5 + 12 unequal charges on the sphere S³ with the Coulomb repulsion 1/r

17 classical particles lie on the unit sphere in ℝ⁴: 5 of kind A with charge q = 1 and 12 of kind B with charge q = 10. A pair at chord distance r has the energy qq′ times 1/r. Enclose the lowest total energy E₀.

Bounds are rounded outwards (lower ones down, upper ones up). Unless stated otherwise, gaps come from the printed bounds, and shares of the gap are rounded so that they add up.

With t = x·y = 1 − r²/2, two unit charges have f(t) = 1/(2 − 2t)^(1/2). The zonal polynomials of S³ are P₁ = t, P₂ = (4t² − 1)/3, P₃ = 2t³ − t, P₄ = (16t⁴ − 12t² + 1)/5, … By the addition theorem, Σ_ij z_i z_j P_k(t_ij) ≥ 0 for any weights z.

First take z = q. Then any h = Σ c_k P_k ≤ f with c₁, c₂, … ≥ 0 gives E₀ ≥ [15625c₀ − 1205h(1)]/2, as Σq = 125 and Σq² = 1205. That is the Delsarte–Yudin problem for M = 3125/241 ≈ 12.967 equal particles. If their low multipoles vanished, a particle's partners would have Σ t^j = M⟨t^j⟩ − 1, with the uniform average ⟨t^j⟩, that is −1, 2.2417, −1, 0.6209, … The best h of degree m touches f at the nodes t of their Gauss or Radau rule, with weights w, and proves 602.5 Σ w f. The table uses the unrounded t and w.
m | t (w) | f(t) | lower bound
1 | −0.084 (11.97) | 0.6793 | 4897
2 | −1 (2.12), 0.113 (9.85) | 0.5000, 0.7509 | 5094.1
3 | −0.626 (4.55), 0.249 (7.42) | 0.5546, 0.8160 | 5166.6

A single h touches f at the same t for all pairs, whatever their charges. Instead give pairs of the kinds a and b their own h_ab = c_ab + Σ G_k[a, b] P_k ≤ f. If the matrices G_k are positive semidefinite, each multipole term T_k = ½ Σ_ij q_i q_j G_k[a_i, a_j] P_k(t_ij) is nonnegative, and E is a constant plus Σ_pairs qq′(f − h_ab) + Σ T_k. A certificate of degree 4, checked in interval arithmetic, is
h_AA = 0.75849 + 0.5926 P₁ + 0.4666 P₂ + 0.5131 P₃ + 0.3806 P₄
h_AB = 0.79849 + 0.5064 P₁ + 0.3257 P₂ + 0.1676 P₃ + 0.0498 P₄
h_BB = 0.77945 + 0.4425 P₁ + 0.2274 P₂ + 0.0789 P₃ + 0.0066 P₄
The G_k pass an exact positivity test, with determinants 0.0058, 2.4×10⁻⁵, 0.012, 3.2×10⁻⁵. The constant is qq′c_ab for each pair, less ½q² Σ_k G_k[a, a] for each particle:
E₀ ≥ 10 × 0.75849 + 600 × 0.79849 + 6600 × 0.77945 − 2.5 × 1.9529 − 600 × 0.7554 = 5172.92665.

Semidefinite programs give the best certificates. The middle columns are the dual optimum's nearest shell with at least 0.05 partners, as t (partners), and are uncertified.
degree | A around A | A around B | B around B | lower bound | seconds
1 | 0.062 (4) | −0.012 (5) | −0.09 (11) | 4898 | 0.09
2 | 0.343 (4) | 0.231 (3.97) | 0.101 (9.09) | 5095.9 | 0.09
4 | 0.807 (0.99) | 0.48 (2.47) | 0.224 (7.03) | 5173.17 | 0.1
5 | 0.002 (2.99) | 0.501 (2.43) | 0.222 (7.05) | 5173.44 | 0.2
9 | 0.0003 (3) | 0.497 (2.44) | 0.229 (6.84) | 5174.58 | 0.3
16 | 0.0003 (3) | 0.497 (2.44) | 0.229 (6.84) | 5174.58 | 0.5

The best of 800 numerical descents has its nearest pairs in these ranges (up to four in a row).
pairs | t (partners) | energy of all such pairs
A around A | 0.05 to −0.05 (3.2), −1 (0.8) | 6.65
A around B | 0.61 (0.17), 0.55 to 0.54 (0.67), 0.47 to 0.42 (1.67), −0.42 to −0.55 (2.33) | 471.43
B around B | 0.28 to 0.14 (6.67), −0.12 (0.17), −0.26 (0.17), −0.4 (0.67) | 4698.85
So 5174.58 ≤ E₀ ≤ 5176.93. Relative to the correlation energy (the 943.1 saved over random positions), the gap is 1.1% with a single h of degree 3, and with matrices 30% at degree 1, 8.6% at 2, 0.40% at 4, 0.37% at 5, 0.25% at 9 and 0.25% at 16.

From unrounded values, the last gap comes from f − h on BB pairs (32%), T₇ (26%), f − h on AB pairs (14%), T₄ (8%) and other terms, each no larger (20% in all). In the degree-16 certificate, the top eigenvectors of G₁, G₂, …, times the charges, weight a B 8.23, 6.83, 4.21, 1.19, 0.03, −0.87, −2.62 times as much as an A, against the charge ratio 10.